Four particles with gravity in two dimensions: the lowest level of each permutation symmetry

Four particles of equal mass move in the two-dimensional continuum at zero total momentum, with H = Σpᵢ²/2m + Σv(rᵢⱼ) over 6 pairs and v(r) = −1/r. Units are ħ = m = 1. Functions of their positions are sorted by Young diagrams, from the symmetric [4] to the antisymmetric [1,1,1,1]. Bound the bottom E of the spectrum for each diagram. Which orderings follow?

Bounds and ranges are rounded outwards (lower ends down, upper ends up); error margins can move even an exact value by one in its last digit. Gaps come from the printed numbers.

Pairs. At zero total momentum H is the sum over pairs of ap² + v with a = 2/4 (Hall–Post), so an even pair is above that operator's lowest even level, and an odd pair above its lowest odd one (0 if there is none). These are at least −2 and −2/9. On average, even pairs outnumber odd ones by the diagram's content, Σ(column − row).
Stars. H is also half the sum, over each choice of a central particle, of the others moving independently around it in ap² + v with a = 1/3 (Lévy-Leblond). They must fill its levels as if each column of the diagram were one kind of fermion. Let Fₙ be the sum of the lowest n states; labels such as 1p count the levels within a partial wave. A column of length n then contributes [(4 − n)Fₙ + nFₙ₋₁]/2. The lowest states are at or above −3 (1s) and −1/3 (2s, 1p ×2).
diagram | content | even, odd pairs | pairs: E ≥
[4] | 6 | 6, 0 | −12.00
[3,1] | 2 | 4, 2 | −8.45
[2,2] | 0 | 3, 3 | −6.67
[2,1,1] | −2 | 2, 4 | −4.89
[1,1,1,1] | −6 | 0, 6 | −1.34
Stars beat pairs for none of these; for [1,1,1,1] they give 2 F₃ ≥ −7.34.

Upper bounds come from one determinant for each column, a product that has exactly that symmetry because the columns fill nested sets of oscillator orbitals, the lowest being exp(−r²/2s), filled in the order x, y, xx, xy, …. With Q quanta, their internal kinetic energy is (Q + 3)/2s, and their potential energy is a sum of Talmi integrals Iₖ, the means of v in the densities r²ᵏ exp(−r²/2s). As v is concave in r², any tangent α + λr² lies above it, and that solvable problem bounds E from the same side (envelope theory). The gap to the best lower bound is relative to the size of the lower bound.
diagram | Q | ⟨V⟩ | s | E ≤ | envelope: E ≤ | gap
[4] | 0 | 6I₀ | 0.159 | −9.42 | −2.99 | 22%
[3,1] | 1 | 4I₀ + 2I₁ | 0.407 | −4.90 | −1.68 | 42%
[2,2] | 2 | (11/4)I₀ + (5/2)I₁ + (3/4)I₂ | 0.868 | −2.87 | −1.07 | 57%
[2,1,1] | 2 | 2I₀ + 4I₁ | 0.995 | −2.51 | −1.07 | 49%
[1,1,1,1] | 4 | (25/4)I₁ − (5/2)I₂ + (9/4)I₃ | 3.73 | −0.93 | −0.55 | 31%

What follows. The bounds order 8 of the 10 pairs of diagrams, through chains of these steps: [4] is below [3,1] and [2,2]; [3,1] is below [2,1,1]; [2,2] and [2,1,1] are below [1,1,1,1]. The step from [4] to [3,1] costs between 0.9 and 7.1.